Sharing out the kinetic energy in H₁₀⁹⁺ as a piece of the honeycomb lattice

Nuclei 1–10, each of charge 1, are fixed in the xy plane at (0,3), (2,3), (3,0), (3,2), (3,4), (5,0), (5,2), (5,4), (6,1) and (8,1), with x in units of 0.25 and y in units of 0.25√3. An electron in ℝ³, at distances r₁, …, r₁₀ from them, has H = −½Δ − 1/r₁ − … − 1/r₁₀ in atomic units. How well do fragments of fewer than 10 nuclei bound its ground energy E from below?

Bounds are rounded outwards (lower ones down, upper ones up). Gaps, and the percentages of them closed, come from the printed bounds.

The point group C₂h makes the sites within {1,10}, {2,9}, {3,8}, {4,7} and {5,6} equivalent. The distances are
site | to 1,10 | to 2,9 | to 3,8 | to 4,7 | to 5,6
1 | 2.18 | 0.5, 1.73 | 1.32, 1.5 | 0.866, 1.32 | 0.866, 1.80
2 | 0.5, 1.73 | 1.32 | 0.866, 1.32 | 0.5, 0.866 | 0.5, 1.5
3 | 1.32, 1.5 | 0.866, 1.32 | 1.80 | 0.866, 1 | 0.5, 1.73
4 | 0.866, 1.32 | 0.5, 0.866 | 0.866, 1 | 0.5 | 0.866, 1
5 | 0.866, 1.80 | 0.5, 1.5 | 0.5, 1.73 | 0.866, 1 | 1.80

If H is an average of Hamiltonians with charges on fewer sites, E is at least the average of their ground energies, since H's ground state is a trial state for each of these fragments. If each fragment's weight is shared among its images under C₂h, it's enough to match the total charges 2 on {1,10}, 2 on {2,9}, 2 on {3,8}, 2 on {4,7} and 2 on {5,6}. Single atoms do best with charge 10 each and the weights 1/5, 1/5, 1/5, 1/5 and 1/5, which gives E ≥ −50. For more sites, a search with linear programs picks weights, and charges in steps of 0.5. Beyond pairs it skips some sets of sites, favouring the most spread out. Pairs are certified in spheroidal coordinates, larger fragments by Birman–Schwinger.

With nearest-neighbour pairs:
−½Δ − 5/r₁ − 5/r₂ (sites 0.5 apart) ≥ −24.85, weight 2/5
−½Δ − 5/r₃ − 5/r₆ (sites 0.5 apart) ≥ −24.85, weight 2/5
−½Δ − 5/r₄ − 5/r₇ (sites 0.5 apart) ≥ −24.85, weight 1/5
The charges add up: (2/5)(5) = 2 on {1,10}; (2/5)(5) = 2 on {2,9}; (2/5)(5) = 2 on {3,8}; (1/5)(10) = 2 on {4,7}; (2/5)(5) = 2 on {5,6}. So E ≥ −(2/5)(24.85) − (2/5)(24.85) − (1/5)(24.85) ≥ −24.85.

With all pairs:
−½Δ − 5/r₁ − 5/r₇ (sites 1.32 apart) ≥ −16.47, weight 2/5
−½Δ − 5/r₂ − 5/r₉ (sites 1.32 apart) ≥ −16.47, weight 1/5
−½Δ − 5/r₃ − 5/r₈ (sites 1.80 apart) ≥ −15.31, weight 1/5
−½Δ − 5/r₅ − 5/r₆ (sites 1.80 apart) ≥ −15.31, weight 1/5
The charges add up: (2/5)(5) = 2 on {1,10}; (1/5)(10) = 2 on {2,9}; (1/5)(10) = 2 on {3,8}; (2/5)(5) = 2 on {4,7}; (1/5)(10) = 2 on {5,6}. So E ≥ −(2/5)(16.47) − (1/5)(16.47) − (1/5)(15.31) − (1/5)(15.31) ≥ −16.01.

With triples:
−½Δ − 3.5/r₁ − 3/r₃ − 3/r₇ (sites 1.5, 1.32, 1 apart) ≥ −11.10, weight 11/233
−½Δ − 4/r₁ − 3.5/r₃ − 3.5/r₇ ≥ −13.62, weight 50/233
−½Δ − 3.5/r₁ − 3/r₆ − 3/r₇ (sites 1.80, 1.32, 0.866 apart) ≥ −11.25, weight 34/233
−½Δ − 3.5/r₁ − 3/r₈ − 3.5/r₉ (sites 1.32, 1.73, 1.32 apart) ≥ −10.91, weight 31/233
−½Δ − 3.5/r₂ − 3/r₃ − 3/r₉ (sites 1.32, 1.32, 0.866 apart) ≥ −11.75, weight 55/233
−½Δ − 3/r₄ − 3.5/r₅ − 3.5/r₆ (sites 0.866, 1, 1.80 apart) ≥ −12.74, weight 52/233
The charges add up: (11/233)(3.5) + (50/233)(4) + (34/233)(3.5) + (31/233)(3.5) = 2 on {1,10}; (31/233)(3.5) + (55/233)(6.5) = 2 on {2,9}; (11/233)(3) + (50/233)(3.5) + (31/233)(3) + (55/233)(3) = 2 on {3,8}; (11/233)(3) + (50/233)(3.5) + (34/233)(3) + (52/233)(3) = 2 on {4,7}; (34/233)(3) + (52/233)(7) = 2 on {5,6}. So E ≥ −(11/233)(11.10) − (50/233)(13.62) − (34/233)(11.25) − (31/233)(10.91) − (55/233)(11.75) − (52/233)(12.74) ≥ −12.16.

With quadruples:
−½Δ − 2.5/r₁ − 1.5/r₄ − 2/r₆ − 2/r₇ (sites 0.866, 1.80, 1.32, 1, 0.5, 0.866 apart) ≥ −9.34, weight 16/79
−½Δ − 3/r₁ − 2/r₄ − 2/r₇ − 3/r₁₀ (sites 0.866, 1.32, 2.18, 0.5, 1.32, 0.866 apart) ≥ −11.66, weight 8/79
−½Δ − 2.5/r₁ − 2/r₅ − 2.5/r₆ − 2.5/r₇ (sites 0.866, 1.80, 1.32, 1.80, 1, 0.866 apart) ≥ −10.33, weight 28/79
−½Δ − 2.5/r₂ − 2.5/r₃ − 2.5/r₈ − 2.5/r₉ (sites 1.32, 0.866, 1.32, 1.80, 0.866, 1.32 apart) ≥ −10.86, weight 4/79
−½Δ − 3/r₂ − 3/r₃ − 3/r₈ − 3/r₉ ≥ −13.72, weight 23/79
The charges add up: (16/79)(2.5) + (8/79)(6) + (28/79)(2.5) = 2 on {1,10}; (4/79)(5) + (23/79)(6) = 2 on {2,9}; (4/79)(5) + (23/79)(6) = 2 on {3,8}; (16/79)(3.5) + (8/79)(4) + (28/79)(2.5) = 2 on {4,7}; (16/79)(2) + (28/79)(4.5) = 2 on {5,6}. So E ≥ −(16/79)(9.34) − (8/79)(11.66) − (28/79)(10.33) − (4/79)(10.86) − (23/79)(13.72) ≥ −11.28.

All 10 nuclei together, with 10 Sturmian shells each, give −10.6933 ≤ E ≤ −10.6837 in 2.2 s. Gaps are measured from −10.6837.
fragments | site sets tried | lower | gap/(−E) | previous gap closed | added time
atoms | 5 | −50 | 368% | – | –
nearest-neighbour pairs | 5 | −24.85 | 133% | 64% | 0.2 s
all pairs | 25 | −16.01 | 50% | 62% | 1.1 s
triples | 21 | −12.16 | 14% | 72% | 25 s
quadruples | 16 | −11.28 | 5.6% | 60% | 39 s

By weight, the chosen pairs are 1.51 apart, against 1.12 over all 45 pairs. Searching again without one pair and its equivalents takes −16.01 to −16.49 for {1,7}, −16.06 for {3,8}, −16.03 for {2,9} and −16.03 for {5,6}. The pair bound lets each fragment choose its own state, with these uncertified moments:
state | ⟨−½Δ⟩ | ⟨1/r⟩ at 1,10 | ⟨1/r⟩ at 2,9 | ⟨1/r⟩ at 3,8 | ⟨1/r⟩ at 4,7 | ⟨1/r⟩ at 5,6
{1,7}, charges 5, 5 | 11.7 | 2.82 | – | – | 2.82 | –
{2,9}, charges 5, 5 | 11.7 | – | 2.82 | – | – | –
{3,8}, charges 5, 5 | 12.3 | – | – | 2.76 | – | –
{5,6}, charges 5, 5 | 12.3 | – | – | – | – | 2.76
all 10 | 2.7 | 0.971 | 1.50 | 1.11 | 1.92 | 1.18
On average they pay 11.9 of kinetic energy for 27.9 of attraction, where the real state pays 2.7 for 13.4.

The nuclei repel by at least 48.80, so the −24.85 from nearest-neighbour pairs, unlike the atoms' bound, puts this geometry above −0.5, the energy of hydrogen and 9 distant bare nuclei.